Eight impenetrable particles of unequal masses

Point particles of masses 3, 4, 3, 3, 3, 6, 6 and 4 keep that order in a hard box of length 1. H = −Σ(1/mᵢ)∂ᵢ², and ψ vanishes at every contact, so this is a billiard in an 8-simplex. Bound its ground energy E, in units of π².

Bounds are rounded outwards (lower ones down, upper ones up). Percentages come from the printed bounds.

Equal masses m are free fermions with E = 204/m, and adding mass lowers E, so 34 ≤ E ≤ 68.

Let s₀, …, s₈ be the gaps. Their product φ is positive, and its local energy Hφ/φ, whose minimum is a lower bound (Barta), is 2/(3s₀s₁) + 1/(2s₁s₂) + 2/(3s₂s₃) + 2/(3s₃s₄) + 2/(3s₄s₅) + 1/(3s₅s₆) + 1/(3s₆s₇) + 1/(2s₇s₈). Apply AM–GM with the weights (8, 4, 6, 6, 6, 4, 4, 7)/45. The resulting monomial is least at s = (8, 12, 10, 12, 12, 10, 8, 11, 7)/90, so π²E ≥ 8×45³/(7⁷·8¹⁶·10²⁰·11¹¹·12³⁶·16⁴·18¹⁸·24¹⁶·28⁷)^(1/45), or E ≥ 33.76.

Dropping the kinetic energy of every (k + 1)-th particle turns it into a wall that may stand anywhere. A block between walls costs e/length², and by Hölder the blocks together cost at least (Σ∛e)³. Unequal blocks are triangles and tetrahedra, certified by finite elements. Their e and all cube roots are rounded down.

k | frozen particles | blocks' masses and e | cost
1 | 1, 3, 5, 7 | (4) 1/4; (3) 1/3; (6) 1/6; (4) 1/4 | (0.629 + 0.693 + 0.550 + 0.629)³ ≥ 15.64
1 | 2, 4, 6, 8 | (3) 1/3; (3) 1/3; (3) 1/3; (6) 1/6 | (0.693 + 0.693 + 0.693 + 0.550)³ ≥ 18.17
2 | 1, 4, 7 | (4, 3) 1.450; (3, 6) 1.214; (4) 1/4 | (1.131 + 1.066 + 0.629)³ ≥ 22.56
2 | 2, 5, 8 | (3) 1/3; (3, 3) 5/3; (6, 6) 5/6 | (0.693 + 1.185 + 0.941)³ ≥ 22.40
2 | 3, 6 | (3, 4) 1.450; (3, 3) 5/3; (6, 4) 1.031 | (1.131 + 1.185 + 1.010)³ ≥ 36.79
3 | 1, 5 | (4, 3, 3) 4.237; (6, 6, 4) 2.713 | (1.618 + 1.394)³ ≥ 27.32
3 | 2, 6 | (3) 1/3; (3, 3, 3) 14/3; (6, 4) 1.031 | (0.693 + 1.671 + 1.010)³ ≥ 38.40
3 | 3, 7 | (3, 4) 1.450; (3, 3, 6) 3.752; (4) 1/4 | (1.131 + 1.553 + 0.629)³ ≥ 36.36
3 | 4, 8 | (3, 4, 3) 4.304; (3, 6, 6) 3.054 | (1.626 + 1.450)³ ≥ 29.10

Each particle moves in k of its k + 1 rows, so E ≥ 15.64 + 18.17 ≥ 33.81, E ≥ (22.56 + 22.40 + 36.79)/2 ≥ 40.87 and E ≥ (27.32 + 38.40 + 36.36 + 29.10)/3 ≥ 43.72. From above, try Πsᵃ, with a power a for each gap.

gap | adjacent Σ1/m | a | Σ(1/m)/(2a − 1) | mean s
s₀ | 1/3 | 5/4 | 2/9 | 3.5/34 = 0.103
s₁ | 1/3 + 1/4 = 7/12 | 3/2 | 7/24 | 4/34 = 0.118
s₂ | 1/4 + 1/3 = 7/12 | 3/2 | 7/24 | 4/34 = 0.118
s₃ | 1/3 + 1/3 = 2/3 | 3/2 | 1/3 | 4/34 = 0.118
s₄ | 1/3 + 1/3 = 2/3 | 3/2 | 1/3 | 4/34 = 0.118
s₅ | 1/3 + 1/6 = 1/2 | 3/2 | 1/4 | 4/34 = 0.118
s₆ | 1/6 + 1/6 = 1/3 | 5/4 | 2/9 | 3.5/34 = 0.103
s₇ | 1/6 + 1/4 = 5/12 | 5/4 | 5/18 | 3.5/34 = 0.103
s₈ | 1/4 | 5/4 | 1/6 | 3.5/34 = 0.103

With Σ(2a + 1) = 34 and the fourth column's sum, Dirichlet's integral gives π²E ≤ 33×32×(43/18)/4. A polynomial factor improves on it:

degree | terms | E ≤ | excess over 43.72 | time
0 | 1 | 63.90 | 46% | 7 ms
1 | 9 | 63.19 | 45% | 7 ms
2 | 45 | 58.58 | 34% | 10 ms
3 | 165 | 57.37 | 31% | 60 ms

So 43.72 ≤ E ≤ 57.37, where the lower bound is that of k = 3. The last trial state has the mean gaps (0.099, 0.119, 0.121, 0.126, 0.126, 0.115, 0.099, 0.105, 0.090).